Enclosing the natural occupation numbers of 3-fluoropyridine

3-Fluoropyridine, C₅H₄FN, is the planar ring N–CH–C(F)–CH–CH–CH, numbered 1 to 6 in that order, with F7 on C3. The ring atoms lie on a circle in the yz plane, with z pointing from its centre to N1 and numbers increasing from +z towards +y, and outside bonds are radial. It has N1–C2 = 1.33, C2–C3 = 1.40, C3–C4 = 1.39, C4–C5 = 1.40, C5–C6 = 1.40, C6–N1 = 1.33, C3–F7 = 1.34 and C–H = 1.09 Å. Ĥ is the Coulomb Hamiltonian of 8 π electrons (42 more are frozen) in 7 orbitals: π₁² π₂² π₃² π₄² of Hartree–Fock (RHF) in cc-pVDZ, and the 3 virtual π combinations closest to the STO-3G space. Its rounded integrals define a finite-basis problem, not the continuum one. Energies are in mEh, with totals counted from E(RHF) = −345.565 Eh. The Fock levels are π₁ −703 (84% on F7), π₂ −546 (28% on N1), π₃ −391 (38% on C4), π₄ −351 (27% on C6), π₅ 199 (33% on C4), π₆ 213 and π₇ 435. Percentages are uncertified weights of orbitals on atoms and, below, of vectors in excitations i → a of the RHF determinant (only the largest are listed).

ψ is the lowest of 490 ¹A′ states (in Cs), and n₁ ≥ … ≥ n₇ are the eigenvalues of its spin-summed one-electron density matrix. Given sharp floors L under its energy and β under the next level, bound them from the energies E and occupations of trial states φ: the normalized Møller–Plesset wavefunctions through a given order. Bounds are rounded outwards. Widths are taken from the printed bounds; other table entries, intermediate steps and diagnostics use unrounded values.

As an exception, sums of occupations come from their rounded bounds. The margin (±) from Weyl's inequality is rounded up.

The second ¹A′ level (46% π₄ → π₅), rounded down, is β = 168. A verified Cholesky factorization of Ĥ − β plus a rank-one term proves that only ψ lies below it (this step needs the whole matrix, and is not timed below). A converged Temple bound gives L ≈ −71.646. By Eckart, the angle between φ and ψ has sin²θ ≤ (E − L)/(β − L). Half of any orbital's occupation is a probability, sin²α, and no measurement separates two states by more than their angle, so α moves by at most θ. By min–max this holds for each n_k.

Order 2 lies 5.1262 above L, so θ ≤ arcsin √(5.1262/239.646) ≈ 0.1468. Its n₅ = 0.0508 has α = 0.1600, so ψ's lies between 2 sin²(0.1600 − θ) and 2 sin²(0.1600 + θ), in [0.0003, 0.1825]. Its n₄ = 1.9526 has α = 1.4162, so ψ's lies between 2 sin²(1.4162 − θ) and 2 sin²(1.4162 + θ), in [1.823, 2]. Weyl's inequality with the trace distance gives only n₅ = 0.0508 ± 0.293, which does not even prove it positive. The last column divides by the uncertified true n₅ = 0.0852.
φ | dimension | ms to find φ | E − L | θ ≤ | true θ (uncertified) | n₄ of φ | of ψ | n₅ of φ | of ψ | width/n₅
RHF | 1 | <0.1 | 71.6 | 0.579 | 0.32 | 2 | [1.402, 2] | 0 | [0, 0.598] | 7.0
order 1 | 91 | 0.5 | 16.3 | 0.265 | 0.16 | 1.9736 | [1.725, 2] | 0.0282 | [0, 0.280] | 3.3
order 2 | 420 | 0.8 | 5.13 | 0.147 | 0.092 | 1.9526 | [1.823, 2] | 0.0508 | [0.0003, 0.1825] | 2.1
order 3 | 490 | 1 | 1.62 | 0.0824 | 0.051 | 1.9386 | [1.869, 1.983] | 0.0653 | [0.019, 0.137] | 1.4
order 4 | 490 | 1 | 0.488 | 0.0452 | 0.027 | 1.9294 | [1.892, 1.959] | 0.0742 | [0.043, 0.113] | 0.82
order 6 | 490 | 2 | 0.0355 | 0.0122 | 0.0069 | 1.9209 | [1.911, 1.931] | 0.0825 | [0.073, 0.093] | 0.23
order 8 | 490 | 2 | 0.00171 | 0.00268 | 0.0013 | 1.9185 | [1.9163, 1.9207] | 0.0848 | [0.0826, 0.0870] | 0.052

With order 8's θ ≤ 0.00268:
occupation | φ's natural orbital | in φ | α | in ψ
n₁ | 94% π₁ | 1.9996 | 1.5572 | [1.99947, 1.99977]
n₂ | 91% π₂ | 1.9642 | 1.4367 | [1.9628, 1.9657]
n₃ | 95% π₄ | 1.9193 | 1.3685 | [1.9171, 1.9214]
n₄ | 91% π₃ | 1.9185 | 1.3676 | [1.9163, 1.9207]
n₅ | 99% π₅ | 0.0848 | 0.2074 | [0.0826, 0.0870]
n₆ | 100% π₆ | 0.0800 | 0.2013 | [0.0778, 0.0821]
n₇ | 100% π₇ | 0.0336 | 0.1300 | [0.0322, 0.0350]

The weak occupations, from n₅ on, add up to [0.192, 0.205], while 8 less the others gives [0.192, 0.205]. Between 0.02 and 1.98, a common rule for choosing active orbitals, lie n₂ to n₇, and provably no others. Lowering L by 0.1 would widen n₅ to [0.068, 0.103], by 1 to [0.040, 0.145] and by 10 to [0, 0.317].